Bounds along a uniform stretch of LiHe₂H⁶⁺ (line)

Two electrons move in the continuum around fixed nuclei: He(1), Li, H and He(2) lie on a line in that order, with spacing R. In atomic units Ĥ = h₁ + h₂ + 1/r₁₂ + 16.3333…/R, with h = −∇²/2 − 2/r_He(1) − 3/r_Li − 1/r_H − 2/r_He(2), and the last term of Ĥ is the Coulomb energy among the centres. The point group is C∞v, of whose rotations about the z axis only multiples of 45° are used to sort the states. Enclose the lowest singlet and triplet at R = 0.8, 1.25 and 2, and the two-electron levels between those sizes.

Bounds are rounded outwards (lower ones down, upper ones up), with a²L rounded down and the tangents' coefficients up. Gaps come from the printed numbers.

Certified lower bounds on the lowest few levels of h are:

R | 1σ | 2σ | 3σ | 4σ | 1π
0.8 | −9.539 | −6.512 | −5.477 | −3.847 | −4.573
1.25 | −7.734 | −5.160 | −4.779 | −3.814 | −3.714
2 | −6.505 | −4.141 | −3.664 | −3.299 | −2.934

The electrons' repulsion is positive, so filling those levels gives a lower bound, called bare. Bazley's bound restores part of the repulsion, by the Cauchy–Schwarz inequality 1/r₁₂ ≥ (Q r₁₂ Q)⁻¹ on a set Q of orbital pairs. Correlated Gaussians give the upper bound. If that lies below Bazley's bound ρ on the next level of the same symmetry (or a later one, if several are treated together), their residual, weighted by the inverse kinetic energy, gives a third lower bound (Temple and Lehmann). The lowest singlet has no node and so is totally symmetric, while for other spins the lower bounds are taken over every symmetry and Gaussians are tried in the likeliest. The leading configurations' weights are uncertified. These first tables omit the Coulomb energy among the centres, and give in brackets the gap to the upper bound as a share of the trial function's mean electron repulsion W.

R | lowest singlet found | W | bare | Bazley | ρ | best enclosure
0.8 | ¹Σ⁺ (1σ)² 97% | 1.628 | −19.078 | −17.428 (7.1%) | −15.072 | [−17.3127598, −17.3126746] (0.0052%)
1.25 | ¹Σ⁺ (1σ)² 96% | 1.516 | −15.468 | −13.920 (9.4%) | −12.117 | [−13.7777828, −13.7777123] (0.0047%)
2 | ¹Σ⁺ (1σ)² 96% | 1.544 | −13.010 | −11.467 (11%) | −10.087 | [−11.2974637, −11.2974426] (0.0014%)

R | lowest triplet found | W | bare | Bazley | ρ | best enclosure
0.8 | ³Σ⁺ 1σ 2σ 97% | 0.781 | −16.051 | −15.238 (1.3%) | −14.162 | [−15.228160, −15.227516] (0.082%)
1.25 | ³Σ⁺ 1σ 2σ 82%, 1σ 3σ 16% | 0.636 | −12.894 | −12.186 (3.5%) | −11.96 | [−12.16743, −12.16402] (0.54%)
2 | ³Σ⁺ 1σ 2σ 99% | 0.525 | −10.646 | −10.117 (3.3%) | −9.888 | [−10.099806, −10.099414] (0.075%)

R | triplet − singlet with Bazley's bounds | with the best
0.8 | [2.0746746, 2.200484] | [2.0845146, 2.0852438]
1.25 | [1.5917123, 1.75598] | [1.6102823, 1.6137628]
2 | [1.1804426, 1.367586] | [1.1976366, 1.1980497]

Scaling lengths by R turns R²Ĥ into a kinetic energy plus R times a fixed potential, so for the total energy R²E is concave. At each size a, adding the centres' unrounded energy gives totals L ≤ E ≤ U. Chords of a²L bound R²E from below, and the trial function, of kinetic energy T, gives the tangent a²T + a(U − T)R from above. U is raised by 0.0001, which covers the rounding of T for R ≥ a/2.

a | singlet [L, U] | T | a²L | tangent | halfway to the next size
0.8 | [3.1039, 3.1041] | 8.0449 | 1.9864 | 5.1488 − 3.9526R | E(1.025) ∈ [0.41, 1.05]
1.25 | [−0.7112, −0.7109] | 7.1977 | −1.1113 | 11.2465 − 9.8857R | E(1.625) ∈ [−2.59, −1.82]
2 | [−3.1308, −3.1306] | 7.2036 | −12.5232 | 28.8144 − 20.6684R | —

a | triplet [L, U] | T | a²L | tangent | halfway to the next size
0.8 | [5.1885, 5.1893] | 7.4313 | 3.3206 | 4.7561 − 1.7936R | E(1.025) ∈ [2.24, 2.78]
1.25 | [0.8992, 0.9028] | 6.4342 | 1.4050 | 10.0535 − 6.9142R | E(1.625) ∈ [−1.20, −0.50]
2 | [−1.9332, −1.9326] | 6.5959 | −7.7328 | 26.3836 − 17.0570R | —